Anticommutation bounds for Ising bonds with mixed axes in a field on a triangular prism with all its sides capped

With Pauli matrices X, Y, Z on 9 sites, H is the sum of
XᵢXⱼ on i–j = 1–2, 1–3, 1–7, 1–9, 2–3, 3–8, 3–9, 4–6, 4–7, 6–8
3ZᵢZⱼ on i–j = 1–4, 2–7, 2–8, 3–6, 4–5, 5–6, 5–7, 5–8
2YᵢYⱼ on i–j = 2–5, 4–9, 6–9
−Zᵢ on every site
Bound its lowest eigenvalue E₀.

Bounds, including those on the stars' eigenvalues, are rounded outwards (lower ones down, upper ones up). Percentages come from the printed bounds.

The 30 terms alone give E₀ ≥ −19×1 − 8×3 − 3×2 = −49. If strings P anticommute in pairs, (Σ cP)² = Σ c². Split H into such groups, and add up their minima:
  X₁X₂ + 3Z₂Z₈ ≥ −√10
  X₁X₃ + 3Z₁Z₄ ≥ −√10
  X₁X₇ − Z₇ ≥ −√2
  X₁X₉ − Z₉ ≥ −√2
  X₂X₃ + 3Z₂Z₇ + 2Y₂Y₅ ≥ −√14
  X₃X₈ + 3Z₅Z₈ ≥ −√10
  X₃X₉ + 3Z₃Z₆ ≥ −√10
  X₄X₆ + 3Z₄Z₅ + 2Y₄Y₉ ≥ −√14
  X₄X₇ + 3Z₅Z₇ ≥ −√10
  X₆X₈ + 3Z₅Z₆ + 2Y₆Y₉ ≥ −√14
  the 7 terms left, one by one, ≥ −7
So E₀ ≥ −5×√10 − 2×√2 − 3×√14 − 7×1 ≥ −36.865.

Halving some terms between two groups does better:
  X₁X₂ + 3Z₂Z₇ + Y₂Y₅ ≥ −√11
  0.5X₁X₃ − Z₁ ≥ −√1.25
  0.5X₁X₃ − Z₃ ≥ −√1.25
  0.5X₁X₇ + 3Z₅Z₇ ≥ −√9.25
  0.5X₁X₇ − Z₇ ≥ −√1.25
  X₁X₉ + 3Z₁Z₄ + Y₄Y₉ ≥ −√11
  X₂X₃ + 3Z₂Z₈ + Y₂Y₅ ≥ −√11
  0.5X₃X₈ + 3Z₅Z₈ ≥ −√9.25
  0.5X₃X₈ − Z₈ ≥ −√1.25
  X₃X₉ + 3Z₃Z₆ + Y₆Y₉ ≥ −√11
  0.5X₄X₆ − Z₄ ≥ −√1.25
  0.5X₄X₆ − Z₆ ≥ −√1.25
  X₄X₇ + 3Z₄Z₅ + Y₄Y₉ ≥ −√11
  X₆X₈ + 3Z₅Z₆ + Y₆Y₉ ≥ −√11
  −Z₂ ≥ −1
  −Z₅ ≥ −1
  −Z₉ ≥ −1
So E₀ ≥ −6×√11 − 6×√1.25 − 2×√9.25 − 3×1 ≥ −35.691.

Or split H into stars, each with the field on a site and half of each of its bonds. Their lowest eigenvalues are at least −3.202 for {1,3}, −4.243 for {2,4,6}, −7.072 for {5}, −4.124 for {7,8} and −2.45 for {9}, so E₀ ≥ −36.903.

From above, take a stabilizer state with Z₄ = Z₆ = Z₇ = Z₈ = Z₉ = +1 and Z₁Z₄ = Z₂Z₇ = Z₃Z₆ = Z₄Z₅ = −1. Then Z₂Z₈ = Z₂Z₇·Z₇·Z₈ = −1, Z₅Z₆ = Z₄Z₅·Z₄·Z₆ = −1, Z₅Z₇ = Z₄Z₅·Z₄·Z₇ = −1, Z₅Z₈ = Z₄Z₅·Z₄·Z₈ = −1, Z₁ = Z₁Z₄·Z₄ = −1 (frustrated), Z₂ = Z₂Z₇·Z₇ = −1 (frustrated), Z₃ = Z₃Z₆·Z₆ = −1 (frustrated) and Z₅ = Z₄Z₅·Z₄ = −1 (frustrated). The other 13 terms average 0, as each anticommutes with one of these (X₁X₂ with Z₁Z₄, X₁X₃ with Z₁Z₄, X₁X₇ with Z₇, X₁X₉ with Z₉, X₂X₃ with Z₂Z₇, X₃X₈ with Z₈, X₃X₉ with Z₉, X₄X₆ with Z₄, …). So E₀ ≤ −8×3 − 5×1 + 4×1 = −25.

Diagonalization certifies −26.33240 ≤ E₀ ≤ −26.33239. Relative to that upper bound, the groups are 36% off, the stars 40% and the stabilizer state 5.1%. A moment bound minimizes ⟨H⟩ requiring only ⟨O†O⟩ ≥ 0, for O in the span of 1 and:
  the 27 single Paulis (69 moments after symmetry): E₀ ≥ −37.916, 44% off
  the 30 terms, knowing only which anticommute (Lovász): E₀ ≥ −35.292, 34% off
  the terms, with their true products (184 moments): E₀ ≥ −27.489, 4.4% off
  + all strings on a site or bond (1545 moments, 3 s): E₀ ≥ −26.491, 0.60% off
  + products of touching terms (2203 moments, 7 s): E₀ ≥ −26.346, 0.052% off

Uncertified means of each type of term:
term | Lovász | last relaxation | a ground state
XX | −0.295 | −0.120 | −0.116
ZZ | −0.934 | −0.947 | −0.948
YY | −0.247 | −0.244 | −0.244
Z | 0.937 | 0.106 | 0.106